Rydberg blockade on a truncated cube, at detuning Δ = 6

Among 24 atoms, the blockaded pairs are the path 1–2–…–24, 1–3, 1–17, 2–11, 4–6, 5–20, 7–9, 8–24, 10–12, 13–15, 14–23, 16–18, 19–21, 22–24. No such pair may be doubly excited. In units of half the Rabi frequency, H = −Σ σˣᵢ − Δk on the allowed configurations, where k counts excited atoms and Δ = 6. Bound the lowest energy E₀.

Bounds, including those on Hψ/ψ, ⟨k⟩ and the cliques' levels, are rounded outwards (lower ones down, upper ones up). Widths come from the printed bounds.

Keeping the blockade only inside the cliques {1,2,3}, {4,5,6}, {7,8,9}, {10,11,12}, {13,14,15}, {16,17,18}, {19,20,21}, {22,23,24} enlarges the space, which can only lower the energy. Each clique is then a superatom whose drive grows as √size, with lowest level −(6 + √(36 + 4×3))/2 > −6.465, so E₀ ≥ −8×6.465 = −51.72.

Off-diagonal elements are ≤ 0, so E₀ ≥ min Hψ/ψ for any ψ > 0 (Barta). The N(k) configurations with k excitations leave at most F(k) atoms free to be excited. Take ψ = 2.1ᵏ. Then Hψ/ψ (last column) is lowest for an excited set that leaves the most free:
k | N | such a set | its free atoms | F | −k/2.1 − 6k − 2.1F ≥
0 | 1 | {} | {1…24} | 24 | −50.4
1 | 24 | {1} | {4…16,18…24} | 20 | −48.48
2 | 240 | {1,4} | {7…16,18…24} | 17 | −48.66
3 | 1296 | {1,4,7} | {10…16,18…24} | 14 | −48.83
4 | 4092 | {1,4,18,20} | {7…15,22,23,24} | 12 | −51.11
5 | 7632 | {1,4,7,18,20} | {10…15,22,23,24} | 9 | −51.29
6 | 8056 | {1,4,7,10,13,16} | {19…24} | 6 | −51.46
7 | 4272 | {1,4,7,10,13,16,19} | {22,23,24} | 3 | −51.64
8 | 828 | {1,4,7,10,13,16,19,22} | {} | 0 | −51.81
So this ψ gives E₀ ≥ −51.81. From above, ψ = 3.7ᵏ weights the rows by N×13.69ᵏ, mostly k = 6 (3.6%), k = 7 (26.3%) and k = 8 (69.8%). The unrounded weights give ⟨k⟩ ≥ 7.656, so E₀ ≤ −(6 + 2/3.7)⟨k⟩ ≤ −50.07.

Now let ψ be any function of k. Barta gives E₀ ≥ −51.72 if every ratio r(k) = ψ(k+1)/ψ(k) has F(k)r(k) ≤ 51.72 − 6k − k/r(k−1). Rounding each down:
  r(0) = 51.72/24 → 2.155
  r(1) = (51.72 − 6 − 1/2.155)/20 → 2.262
  r(2) = (51.72 − 12 − 2/2.262)/17 → 2.284
  r(3) = (51.72 − 18 − 3/2.284)/14 → 2.314
  r(4) = (51.72 − 24 − 4/2.314)/12 → 2.165
  r(5) = (51.72 − 30 − 5/2.165)/9 → 2.156
  r(6) = (51.72 − 36 − 6/2.156)/6 → 2.156
  r(7) = (51.72 − 42 − 7/2.156)/3 → 2.157
and finally 51.72 − 48 − 8/2.157 ≈ 0.011 ≥ 0. This is a tridiagonal eigenproblem with squared off-diagonals (k+1)F(k) = 24, 40, 51, 56, 60, 54, 42, 24. Rayleigh's upper bound replaces F(k) by its mean (k+1)N(k+1)/N(k), giving 24, 2²×240/24 ≈ 40.0, 3²×1296/240 ≈ 48.6, 4²×4092/1296 ≈ 50.5, 5²×7632/4092 ≈ 46.6, 6²×8056/7632 ≈ 38.0, 7²×4272/8056 ≈ 26.0, 8²×828/4272 ≈ 12.4.

Barta's and Rayleigh's bounds, each optimized separately, with parameters counted after symmetry and widths relative to the 2.5524 that driving provably gains below −48:
  ψ(k), from the two tridiagonal eigenvalues (8 parameters): [−51.7127, −50.0925], 63%
  × a factor per free atom (9 parameters, 0.1 s): [−50.8054, −50.5088], 12%
  eigenvector (all 26,441 configurations, 0.1 s): [−50.5525, −50.5524]

Eigenvectors also give E₀ ≥ −48.6541 at Δ = 5.75 and −52.4581 at 6.25. By concavity in Δ, the ground state's ⟨k⟩ lies between 4(50.5524 − 48.6541) = 7.5932 and 4(52.4581 − 50.5524) = 7.6228. So a measurement finds one of the 828 maximum independent sets with probability ≥ ⟨k⟩ − 7 ≥ 0.5932 (numerically 0.67).